Can H₅⁴⁺ as a piece of the face-centred cubic lattice hold together at any size?

Nuclei 1–5, each of charge 1, are fixed at (0,0,1), (0,1,0), (1,1,1), (1,2,2) and (2,2,1), in units of a/√2. An electron in ℝ³, at distances r₁, …, r₅ from them, has H = −½Δ − 1/r₁ − … − 1/r₅ in atomic units. Does its ground energy E(a), plus the nuclear repulsion, ever fall below hydrogen's −0.5? If the charges are multiplied by t, below which t* does some size fall under the scaled atom's −0.5t²?

Bounds are rounded outwards (lower ones down, upper ones up), with coefficients of −1/a² rounded up and sizes after "up to" rounded down. The gap comes from the printed bounds.

The point group C₂ makes the sites within {1,5} and {2,4} equivalent. The repulsion is u/a with u = 6/1 + 3/1.73 + 1/2, which with exact distances is between 8.23 and 8.24. So H₅⁴⁺ can be bound only where B = a(−0.5 − E) exceeds u.

Large a. For any vector field F, ‖∇ψ + Fψ‖² ≥ 0 shows that E is above the least value of W = potential + ½div F − ½F². Take F radial, of size Z(1 − r²/(0.5a)²), within 0.5a of each nucleus Z, and zero elsewhere. There the other charges Z′, at distances xa, attract by at most Φ/a + Gr/a², with Φ = Σ Z′/x and G = Σ Z′/(x(x − 0.5)). So W ≥ −Z²/2 − Φ/a − Gr/a² + (Z²r²/2 − 2Zr)/(0.5a)². Minimizing over r leaves −Z²/2 − Φ/a − (2 + 0.25G/Z)²/(0.5a²). Outside, W is harmonic, and it jumps up on leaving a sphere, so it is no lower. With exact distances and Φ and G rounded up, E is above the least of these:
site 1: Φ = 2/1 + 1/1.73 + 1/2 ≈ 3.08 and G = 2/(1×0.5) + 1/(1.73×1.23) + 1/(2×1.5) ≈ 4.81, giving −0.5 − 3.08/a − 20.6/a²;
site 2: Φ = 2/1 + 2/1.73 ≈ 3.16 and G = 2/(1×0.5) + 2/(1.73×1.23) ≈ 4.94, giving −0.5 − 3.16/a − 21/a²;
site 3: Φ = 4/1 ≈ 4 and G = 4/(1×0.5) ≈ 8, giving −0.5 − 4/a − 32/a².

Small a. E rises with a (Lieb–Simon) from the united atom's −12.5, so B ≤ u up to a = 8.23/12 ≥ 0.68. Birman–Schwinger floors carry that on. They keep 6 shells of Sturmians a site, and overstate the attraction by giving all later shells the next one's strength, 1/7:
E(0.68) ≥ −5.3 covers a ≤ 8.23/4.8, so up to 1.7.
E(1.7) ≥ −2.88 covers a ≤ 8.23/2.38, so up to 3.4.
E(3.4) ≥ −1.75 covers a ≤ 8.23/1.25, so up to 6.5.
E(6.5) ≥ −1.27 covers a ≤ 8.23/0.77, so up to 10.
From 10 on, the large-a formula gives B ≤ 7.2 ≤ 8.23. So no size of this H₅⁴⁺ is bound. With 1, 2, 3 and 4 shells the steps only get to 2, 3.6, 5.4 and 7.2. It takes 4 steps with 6 shells (0.4 s) and 4 steps with 8 shells (1.2 s).

Charges times t, at size a/t, have t² times the energy and t³ times the repulsion, so t* = sup B/u. (Below it the cluster beats one atom and bare nuclei, though it may still break up in other ways.) The floors below use 10 shells, or where starred Neumann bracketing with a sphere around each nucleus. Between rows E rises, and a²E lies above its chord, being a minimum of functions linear in a. That gives a ceiling on B throughout the stretch from the row before. The last column, from Gaussians, is uncertified.
a | E ≥ | B ≤ | B ≤, throughout | B ≈
0.5 | −6.300 | 2.90 | 3.15 | 2.90
1 | −4.147 | 3.65 | 3.65 | 3.64
1.5 | −3.135 | 3.96 | 3.96 | 3.95
2 | −2.543 | 4.09 | 4.09 | 4.08
2.5 | −2.156 | 4.14 | 4.15 | 4.13
3 | −1.884 | 4.16 | 4.16 | 4.14
4 | −1.532 | 4.13 | 4.18 | 4.09
5 | −1.324 | 4.12 | 4.16 | 4.05
6 | −1.194 | 4.17 | 4.18 | 4.02
8 | −1.048 | 4.39 | 4.40 | 4.01
10 | −0.9772 | 4.78 | 4.78 | 4.00
12 | −0.9447 | 5.34 | 5.34 | 4.00
15 | −0.8937* | 5.91 | 5.91 | 4.00
20 | −0.7737* | 5.48 | 5.93 | 4.00
Beyond 20, the large-a formula gives B ≤ 5.6. At a = 2.5 a Sturmian trial function has E ≤ −2.145, so B reaches 4.11. The ceiling 5.93 comes from 15 ≤ a ≤ 20, where B is really about 4.00, so most of the slack there is in the floors. So 4.11/8.24 ≤ t* ≤ 5.93/8.23, or t* is in [0.498, 0.721], a gap of 45% of the lower end.